An expectation value from energy bounds for a quartic single well

(a) A particle on the line has H = −d²/dx² + V with V = 2x⁴ + x³ + 2x² + 9x (ħ²/2m = 1). E₀ is its lowest energy. Enclose ⟨x⟩₀, the average in the eigenstate of energy E₀.
(b) As in (a), with V = 4x⁴ + x³ + 2x² + 9x.
(c) As in (a), with V = 9x⁴ + x³ + 2x² + 9x.

Bounds are rounded outwards (lower ones down, upper ones up). Gaps and percentages come from the rounded numbers as printed.

(a) If H + λO ≥ e, then E₀ + λ⟨O⟩₀ ≥ e. With an upper bound on E₀, each sign of λ bounds ⟨O⟩₀ from one side. Here O = x. Take ψ = φ = e^(−3(x + 5/6)²/2), so that ψ′/φ = −3x − 5/2. Averaging over the normalized φ², x is Gaussian with mean −5/6 and variance 1/6, so ⟨x⟩ = −5/6, ⟨x²⟩ = 31/36, ⟨x³⟩ = −215/216 and ⟨x⁴⟩ = 1633/1296. Then
  kinetic = ⟨9x² + 15x + 25/4⟩ = 31/4 − 25/2 + 25/4 = 3/2
  potential = ⟨2x⁴ + x³ + 2x² + 9x⟩ = 1633/648 − 215/216 + 31/18 − 15/2 = −689/162
and E₀ ≤ 3/2 − 689/162 = −223/81 < −2.753.

For real W(x), integrating ‖ψ′ + Wψ‖² by parts gives H = A†A + U, with A = d/dx + W and U = V + W′ − W². As A†A ≥ 0, H ≥ inf U, and a number lies under U if the difference can be written with no negative term.

With λ = 3, V becomes 2x⁴ + x³ + 2x² + 12x. For W = 11/8 − 11x²/8,
  W′ = −11x/4 and W² = 121x⁴/64 − 121x²/32 + 121/64
  U = 7x⁴/64 + x³ + 185x²/32 + 37x/4 − 121/64
  U + 94/15 = (x + 1)²[(7/64)(x + 25/7)² + 12/7] + (x + 9/8)² + 1/960 ≥ 0
so H + 3O ≥ −94/15 > −6.267. Hence ⟨O⟩₀ ≥ (−94/15 + 223/81)/3 = −1423/1215 > −1.172.

With λ = −3, V becomes 2x⁴ + x³ + 2x² + 6x. For W = −9x²/10 + 6x/5 + 13/10,
  W′ = 6/5 − 9x/5 and W² = 81x⁴/100 − 54x³/25 − 9x²/10 + 78x/25 + 169/100
  U = 119x⁴/100 + 79x³/25 + 29x²/10 + 27x/25 − 49/100
  U + 16/25 = (x + 1)²[(507/500)(x + 5/13)² + 22x²/125] ≥ 0
so H − 3O ≥ −16/25 = −0.64. Hence ⟨O⟩₀ ≤ (−16/25 + 223/81)/(−3) = −4279/6075 < −0.704.

So −1.172 ≤ ⟨x⟩₀ ≤ −0.704, a gap of 115% of the observable's standard deviation (0.406). Numerically (uncertified) ⟨x⟩₀ ≈ −0.8552. On the same scale the lower bound misses it by 78%, and the upper by 37%.

(b) Take ψ = φ = e^(−2(x + 2/3)²), so that ψ′/φ = −4x − 8/3. Averaging over the normalized φ², x is Gaussian with mean −2/3 and variance 1/8, so ⟨x⟩ = −2/3, ⟨x²⟩ = 41/72, ⟨x³⟩ = −59/108 and ⟨x⁴⟩ = 2995/5184. Then
  kinetic = ⟨16x² + 64x/3 + 64/9⟩ = 82/9 − 128/9 + 64/9 = 2
  potential = ⟨4x⁴ + x³ + 2x² + 9x⟩ = 2995/1296 − 59/108 + 41/36 − 6 = −4013/1296
and E₀ ≤ 2 − 4013/1296 = −1421/1296 < −1.096. That decimal is used below.

With λ = 3, V becomes 4x⁴ + x³ + 2x² + 12x. For W = −3x²/2 + 3x/2 + 21/10,
  W′ = 3/2 − 3x and W² = 9x⁴/4 − 9x³/2 − 81x²/20 + 63x/10 + 441/100
  U = 7x⁴/4 + 11x³/2 + 121x²/20 + 27x/10 − 291/100
  U + 167/50 = (x + 2/5)²[(7/4)(x + 41/35)² + 491/18900] + (169/2700)(x + 53/65)² ≥ 0
so H + 3O ≥ −167/50 = −3.34. Hence ⟨O⟩₀ ≥ (−167/50 + 1.096)/3 = −187/250 = −0.748.

With λ = −3, V becomes 4x⁴ + x³ + 2x² + 6x. For W = −6x²/5 + 3x/2 + 11/10,
  W′ = 3/2 − 12x/5 and W² = 36x⁴/25 − 18x³/5 − 39x²/100 + 33x/10 + 121/100
  U = 64x⁴/25 + 23x³/5 + 239x²/100 + 3x/10 + 29/100
  U − 1/4 = (64/25)(x² + 115x/128 + 1/16)² + (23/6400)(x + 40/23)² + 11/575 ≥ 0
so H − 3O ≥ 1/4 = 0.25. Hence ⟨O⟩₀ ≤ (1/4 + 1.096)/(−3) = −673/1500 < −0.448.

So −0.748 ≤ ⟨x⟩₀ ≤ −0.448, a gap of 78% of the observable's standard deviation (0.384). Numerically (uncertified) ⟨x⟩₀ ≈ −0.6251. On the same scale the lower bound misses it by 32%, and the upper by 46%.

(c) Take ψ = φ = e^(−2(x + 3/8)²), so that ψ′/φ = −4x − 3/2. Averaging over the normalized φ², x is Gaussian with mean −3/8 and variance 1/8, so ⟨x⟩ = −3/8, ⟨x²⟩ = 17/64, ⟨x³⟩ = −99/512 and ⟨x⁴⟩ = 705/4096. Then
  kinetic = ⟨16x² + 12x + 9/4⟩ = 17/4 − 9/2 + 9/4 = 2
  potential = ⟨9x⁴ + x³ + 2x² + 9x⟩ = 6345/4096 − 99/512 + 17/32 − 27/8 = −6095/4096
and E₀ ≤ 2 − 6095/4096 = 2097/4096 < 0.52. That decimal is used below.

With λ = 4, V becomes 9x⁴ + x³ + 2x² + 13x. For W = −21x²/10 + 2x + 19/10,
  W′ = 2 − 21x/5 and W² = 441x⁴/100 − 42x³/5 − 199x²/50 + 38x/5 + 361/100
  U = 459x⁴/100 + 47x³/5 + 299x²/50 + 6x/5 − 161/100
  U + 1369/800 = (459/100)(x² + 470x/459 + 1/8)² + (1/189)(x + 189/80)² + 2081x²/142800 ≥ 0
so H + 4O ≥ −1369/800 > −1.712. Hence ⟨O⟩₀ ≥ (−1369/800 − 0.52)/4 = −357/640 > −0.558.

With λ = −4, V becomes 9x⁴ + x³ + 2x² + 5x. For W = −7x²/6 + 7x/3 + 5/6,
  W′ = 7/3 − 7x/3 and W² = 49x⁴/36 − 49x³/9 + 7x²/2 + 35x/9 + 25/36
  U = 275x⁴/36 + 58x³/9 − 3x²/2 − 11x/9 + 59/36
  U − 21/16 = (275/36)(x² + 116x/275 − 1/5)² + (4/75)(x + 5/8)² + 118x²/825 ≥ 0
so H − 4O ≥ 21/16 > 1.312. Hence ⟨O⟩₀ ≤ (21/16 − 0.52)/(−4) = −317/1600 < −0.198.

So −0.558 ≤ ⟨x⟩₀ ≤ −0.198, a gap of 100% of the observable's standard deviation (0.360). Numerically (uncertified) ⟨x⟩₀ ≈ −0.4234. On the same scale the lower bound misses it by 37%, and the upper by 63%.